Periodic minorants for the fluxonium potential φ² − 10 cos φ + cos 2φ

A Josephson junction shunted by an inductor, at zero flux, has H = 4n² + V in units of its charging energy, with V = φ² − 10 cos φ + cos 2φ. Here n = −i d/dφ, and φ runs over the whole line. Bound the two lowest levels, E₀ and E₁.

Bounds, including those on π² and E₁ − E₀, are rounded outwards (lower ones down, upper ones up). Gaps come from the printed numbers.

Replacing the cosines by −11 leaves an oscillator of frequency 4, so E₀ ≥ −9.00 and E₁ ≥ −5.00. To do better, take a whole number M, put z = cos(φ/M), and keep the first J of the positive terms in φ² = M²[2(1 − z) + (1/3)(1 − z)² + (4/45)(1 − z)³ + …], for |φ| ≤ πM. Neumann cuts at ±πM only lower the levels, so in each parity the lesser of the inner level and the least V outside is a lower bound. With M = 2, V > 28.2 outside, as π² > 9.8, and J = 1 gives V ≥ 8z⁴ − 28z² − 8z + 19 inside. The inner problem's lowest even and odd states ψ have the sign of a factor G, so μₜ = ∫zᵗGψ dφ are moments of a positive measure (Handy and Bessis). Write (H − E)Gh(z) = GR, with primes for d/dz. Then ∫GRψ dφ = 0 is their recursion.
For E₀, with G = 1 and μ₀ = 1:
  R = (z² − 1)h″ + zh′ + (8z⁴ − 28z² − 8z + 19 − E)h
  8μₜ₊₄ − 28μₜ₊₂ − 8μₜ₊₁ + [(t² + 19) − E]μₜ − t(t − 1)μₜ₋₂ = 0
  μ₄ = −2.375 + 0.125E + μ₁ + 3.5μ₂
  μ₅ = −2.5μ₁ + 0.125Eμ₁ + μ₂ + 3.5μ₃
  μ₆ = (−129 + 7E + 56μ₁ + 150μ₂ + 2Eμ₂ + 16μ₃)/16
At E = −5.1,
  h = z⁴ − z³ + 0.6z² − 0.14z + 0.067
  h′ = 4z³ − 3z² + 1.2z − 0.14
  h″ = 12z² − 6z + 1.2
  R = 8z⁸ − 8z⁷ − 23.2z⁶ + 18.88z⁵ + 31.836z⁴ − 33.98z³ + 4.104z² + 1.95z + 0.4147
R is positive for −1 < z < 1. As h > 0 too, the local energy E + R/h exceeds E, and E₀ > −5.1 (Barta).
For E₁, with G = sin(φ/4) and μ₀ = 1:
  R = (z² − 1)h″ + (2z + 1)h′ + (8z⁴ − 28z² − 8z + 19.25 − E)h
  8μₜ₊₄ − 28μₜ₊₂ − 8μₜ₊₁ + [0.25(4t² + 4t + 77) − E]μₜ + tμₜ₋₁ − t(t − 1)μₜ₋₂ = 0
  μ₄ = (−77 + 4E + 32μ₁ + 112μ₂)/32
  μ₅ = (−4 − 85μ₁ + 4Eμ₁ + 32μ₂ + 112μ₃)/32
  μ₆ = (−523 + 28E + 208μ₁ + 582μ₂ + 8Eμ₂ + 64μ₃)/64
At E = 3.1,
  h = z⁶ + z⁵ + 0.7z⁴ + 0.8z³ + 0.8z² + 0.14z + 0.096
  h′ = 6z⁵ + 5z⁴ + 2.8z³ + 2.4z² + 1.6z + 0.14
  h″ = 30z⁴ + 20z³ + 8.4z² + 4.8z + 1.6
  R = 8z¹⁰ + 8z⁹ − 22.4z⁸ − 29.6z⁷ + 36.95z⁶ + 25.27z⁵ − 27.727z⁴ − 5z³ + 7.912z² − 1.427z + 0.0904
R is positive for −1 < z < 1, with minimum 0.0089 at z ≈ 0.676. Also h > 0, so E₁ > 3.1.

The table has the best bounds found for other M and J too, each with an exactly checked h. Diagonalization guides the choice of M, E and the highest moment, and the times leave out the lower orders run first. The gap is from E₀'s lower bound to its best upper bound, which is given below, relative to E₁ − E₀ ≈ 8.15.

M | J | highest moment in either parity | E₀ ≥ | E₁ ≥ | gap | seconds
2 | 1 | 16 | −4.937 | 3.151 | 0.0019 | 0.3
2 | 2 | 16 | −4.9226 | 3.2223 | 1.5×10⁻⁴ | 0.3
3 | 1 | 24 | −4.9282 | 3.195 | 8.4×10⁻⁴ | 0.5
3 | 3 | 32 | −4.921360 | 3.23128 | 2.1×10⁻⁶ | 1
4 | 4 | 32 | −4.92134312 | 3.2314368 | 4.5×10⁻⁸ | 2
5 | 8 | 40 | −4.9213460 | 3.23144176 | 4.0×10⁻⁷ | 2

For M = 3 and J = 3 the potential is 32z⁶ − 48z⁴ − 40.8z³ + 23.4z² + 3.6z + 20.8. Moments up to z⁸, z¹², z¹⁶, z²⁰ and z²⁴ give E₀ ≥ −6.3, −4.944, −4.9241, −4.921393 and −4.921360.

From above, a Gaussian of variance v, and φ times it, have the energies
  1/v + v − 10 exp(−0.5v) + exp(−2v)
  3/v + 3v − 10(1 − v) exp(−0.5v) + (1 − 4v) exp(−2v)

oscillator states of each parity | v | E₀ ≤ | E₁ ≤
1 | 0.5 | −4.9201 | 3.2382
4 | 0.5 | −4.9213395 | 3.231489
12 | 0.5 | −4.92134275 | 3.23144240
45 | 0.4 | −4.92134275 | 3.23144240

So the best bounds put the transition energy E₁ − E₀ in [8.15278451, 8.15278552].